Casimir bounds for Cr₈Fe₄ as a polyhedron of 12 triangles and 4 quadrilaterals

Sites 1, 4, 9, 12 are Fe³⁺ (s = 5/2); sites 2, 3, 5, 6, 7, 8, 10, 11 are Cr³⁺ (s = 3/2). H = Σ J Sᵢ·Sⱼ over 26 bonds (model values, cm⁻¹):
J = 30 on 1–6, 2–4, 3–4, 4–5, 4–8, 5–9, 7–12, 8–9, 9–10, 9–11
J = 20 on 1–2, 1–3, 2–5, 3–8, 4–9, 5–6, 5–7, 5–11, 6–7, 6–8, 7–8, 8–10, 10–12, 11–12
J = 6 on 2–3, 10–11
Bound E₀, the lowest of its 8.5×10⁷ energies, by splitting H into solvable pieces.

Bounds, including those in the coupled state's steps, are rounded outwards (lower ones down, upper ones up). Gaps, the slack and its shares come from the printed numbers.

If H is a sum of pieces, E₀ is at least the sum of their lowest eigenvalues. S(A) sums the spins on the sites A, so S(A)² = Σ s(s+1) + 2Σ Sᵢ·Sⱼ. Two such spins of sizes a and b, coupled to c (written a ⊗ b → c), have S(A)·S(B) = [c(c+1) − a(a+1) − b(b+1)]/2. Images are under the 4 symmetries generated by (2 3)(5 8)(10 11) and (1 12)(2 10)(3 11)(4 9)(5 8)(6 7).

Minimizing each bond, E₀ ≥ −4×20×(3/2)×(5/2 + 1) − 10×30×(3/2)×(5/2 + 1) − 2×6×(3/2)×(3/2 + 1) − 9×20×(3/2)×(3/2 + 1) − 20×(5/2)×(5/2 + 1) = −2890. That would need S₅·S(2,4,6,7,9,11) = −4×3.75 − 2×5.25 = −25.5, below its minimum −18.

A star is a site with some of its neighbours. A linear program shares the couplings among stars:
  10 S₄·S(2,3,5,8,9) ≥ −10×(5/2)×(17/2 + 1) = −237.5; likewise S₉·S(4,5,8,10,11)
  5 S₅·S(2,4,6,9,11) ≥ −5×(3/2)×(19/2 + 1) = −78.75; likewise S₅·S(2,4,7,9,11), S₈·S(3,4,6,9,10) and S₈·S(3,4,7,9,10)
  3 S₂·S(1,3,4,5) ≥ −3×(3/2)×(8 + 1) = −40.5; likewise S₃·S(1,2,4,8), S₁₀·S(8,9,11,12) and S₁₁·S(5,9,10,12)
  10 S₄·S(2,3,5,8) ≥ −10×(5/2)×(6 + 1) = −175; likewise S₉·S(5,8,10,11)
  10 S₁·S(2,3,6) ≥ −10×(5/2)×(9/2 + 1) = −137.5; likewise S₁₂·S(7,10,11)
  7 S₂·S(1,4,5) ≥ −7×(3/2)×(13/2 + 1) = −78.75; likewise S₃·S(1,4,8), S₁₀·S(8,9,12) and S₁₁·S(5,9,12)
  5 S₆·S(1,5,7) ≥ −5×(3/2)×(11/2 + 1) = −48.75; likewise S₆·S(1,7,8), S₇·S(5,6,12) and S₇·S(6,8,12)
  10 S₆·S(1,5,8) ≥ −10×(3/2)×(11/2 + 1) = −97.5; likewise S₇·S(5,8,12)
Pairs in several pieces get their full J: 10 + 7 + 3 = 20 on 1–2; 2×10 + 2×5 = 30 on 1–6, 4–5; 2×3 = 6 on 2–3; 2×10 + 7 + 3 = 30 on 2–4; 7 + 2×5 + 3 = 20 on 2–5; 2×10 = 20 on 4–9; 10 + 2×5 = 20 on 5–6; 4×5 = 20 on 6–7 (and pairs equivalent by symmetry). So E₀ ≥ −2×237.5 − 4×78.75 − 4×40.5 − 2×175 − 2×137.5 − 4×78.75 − 4×48.75 − 2×97.5 = −2282. No weights do better: ⟨Sᵢ·Sⱼ⟩ = −4.25 on 1–2, 4–5; −5.25 on 1–6; −2.25 on 2–3, 5–6, 6–7; −4.5 on 2–4; −2.5 on 2–5; −6.25 on 4–9 (and images) obeys all such inequalities at this energy. But it makes S(4,5,9)² = 21.25 + 2×(−2×4.25 − 6.25) = −8.25, below its minimum 0.75.

Adding triangles:
  16 S₁·S(2,3,6) ≥ −16×(5/2)×(9/2 + 1) = −220; likewise S₁₂·S(7,10,11)
  6 S₆·S(1,5,8) ≥ −6×(3/2)×(11/2 + 1) = −58.5; likewise S₇·S(5,8,12)
  4 S₂·S(1,4) ≥ −4×(3/2)×(5 + 1) = −36; likewise S₃·S(1,4), S₁₀·S(9,12) and S₁₁·S(9,12)
  3 S(2,3,4)² ≥ 3×(1/2)×(3/2) = 2.25; likewise S(9,10,11)²
  10 S(2,4,5)² ≥ 10×(1/2)×(3/2) = 7.5; likewise S(3,4,8)², S(5,9,11)² and S(8,9,10)²
  5 S(4,5,9)² ≥ 5×(1/2)×(3/2) = 3.75; likewise S(4,8,9)²
  5 S(5,6,7)² ≥ 5×(1/2)×(3/2) = 3.75; likewise S(6,7,8)²
  4 S₆·S(1,5) ≥ −4×(3/2)×(4 + 1) = −30; likewise S₆·S(1,8), S₇·S(5,12) and S₇·S(8,12)
Pairs in several pieces get their full J: 16 + 4 = 20 on 1–2; 16 + 6 + 2×4 = 30 on 1–6; 20 + 6 + 4 = 30 on 2–4; 20 + 10 = 30 on 4–5; 2×10 = 20 on 4–9, 6–7; 10 + 6 + 4 = 20 on 5–6 (and pairs equivalent by symmetry). Subtract the squares' s(s+1) terms, 66×8.75 + 132×3.75 = 1072.5. So E₀ ≥ −2×220 − 2×58.5 − 4×36 + 2×2.25 + 4×7.5 + 2×3.75 + 2×3.75 − 4×30 − 1072.5 = −1844. Bicliques such as S(5,8)·S(4,6,7,9) gain nothing.

Any state's mean energy bounds E₀ from above. A collinear state with 2, 3, 6, 9, 12 down frustrates 2–3, 4–5, 4–8, 5–7, 5–11, 7–8, 8–10, 10–11 and gives −125 − 8×112.5 − 4×75 − 5×45 + 2×13.5 + 4×45 + 2×112.5 = −1118. In a coupled state Sᵢ acts as gᵢS(A) (projection theorem), with g = 1 at first. Joining A to B adds the energy K times the product S(A)·S(B), where K = Σ J gᵢgⱼ over the bonds between them:
  Align S(2,3,6) to 9/2: g = 1/3, inner bonds 6×2.25 = 13.5.
  Align S(5,8) to 3: g = 1/2.
  Align S(7,10,11) to 9/2: g = 1/3, inner bonds 6×2.25 = 13.5.
  S₁ with S(2,3,6), 5/2 ⊗ 9/2 → 2: product (6 − 8.75 − 24.75)/2 = −13.75, K = 2×20×(1/3) + 30×(1/3) = 70/3, energy −1925/6; g scales by (8.75 − 13.75)/6 = −5/6 and 11/6.
  S(1,2,3,6) with S₉, 2 ⊗ 5/2 → 9/2: product (24.75 − 6 − 8.75)/2 = 5, K = 0, energy 0; g scales by (6 + 5)/24.75 = 4/9 and 5/9.
  S(7,10,11) with S₁₂, 9/2 ⊗ 5/2 → 2: product (6 − 24.75 − 8.75)/2 = −13.75, K = 30×(1/3) + 2×20×(1/3) = 70/3, energy −1925/6; g scales by (24.75 − 13.75)/6 = 11/6 and −5/6.
  S₄ with S(7,10,11,12), 5/2 ⊗ 2 → 9/2: product (24.75 − 8.75 − 6)/2 = 5, K = 0, energy 0; g scales by (8.75 + 5)/24.75 = 5/9 and 4/9.
  S(4,7,10,11,12) with S(5,8), 9/2 ⊗ 3 → 9/2: product (24.75 − 24.75 − 12)/2 = −6, K = 2×30×(1/2)×(5/9) + 4×20×(22/81)×(1/2) = 2230/81, energy −4460/27; g scales by (24.75 − 6)/24.75 = 25/33 and 8/33.
  S(1,2,3,6,9) with S(4,5,7,8,10,11,12), 9/2 ⊗ 9/2 → 0: product (0 − 24.75 − 24.75)/2 = −24.75, K = 2×30×(22/81)×(125/297) + 4×20×(4/33)×(22/81) + 20×(50/243)×(22/81) + 20×(125/297)×(5/9) + 2×30×(4/33)×(5/9) + 2×30×(50/243)×(5/9) > 26.1856, energy < −648.09.
So E₀ ≤ 2×13.5 − 2×1925/6 − 4460/27 − 648.09 < −1427.9, with S = 0.

method | certified E₀ | relative gap to −1520.3
26 bonds | ≥ −2890.0 | 90%
+ 240 stars | ≥ −2282.0 | 50%
+ 12 triangles | ≥ −1844.0 | 21%
+ 25 bicliques | ≥ −1844.0 | 21%
+ mixtures of S(A)², S(B)², S(A)·S(B) on pairs, ≤ 6 connected sites, stars or bicliques (0.3 s) | ≥ −1621.9 | 6.7%
SDP, ⟨O†O⟩ ≥ 0 for O linear in the spins (24 moments, <0.1 s) | ≥ −1955.4 | 29%
SDP, O quadratic (651 moments, 0.5 s) | ≥ −1536.9 | 1.1%
collinear | ≤ −1118.0 | 26%
coupled | ≤ −1427.9 | 6.1%
matrix-product state (80 multiplets kept, S = 0, 1 s) | ≤ −1520.3 | 0

Uncertified ⟨Sᵢ·Sⱼ⟩, averaged over images, in the matrix-product state (coupled state in brackets): −4.29 (−4.58) on 1–2, −4.49 (−4.58) on 1–6, 2.23 (2.25) on 2–3, −3.75 (−2.83) on 2–4, −0.38 (−0.81) on 2–5, −2.00 (−1.67) on 4–5, −3.97 (−5.79) on 4–9, −1.52 (−0.81) on 5–6, −0.65 (−1.38) on 6–7. The last split's slack, −1520.3 + 1844 = 323.7, divides among its pieces by how far their means in that state (from unrounded correlations) exceed their minima:
piece | mean | minimum | share with images
10 S(2,4,5)² | 39.8 | 7.5 | 40%
5 S(4,5,9)² | 26.5 | 3.75 | 14%
5 S(5,6,7)² | 19 | 3.75 | 9%
3 S(2,3,4)² | 17 | 2.25 | 9%
6 S₆·S(1,5,8) | −45 | −58.5 | 8%
4 S₆·S(1,5) | −24.0 | −30 | 7%
16 S₁·S(2,3,6) | −209 | −220 | 7%
4 S₂·S(1,4) | −32.1 | −36 | 5%
Rounding makes the shares total 99%.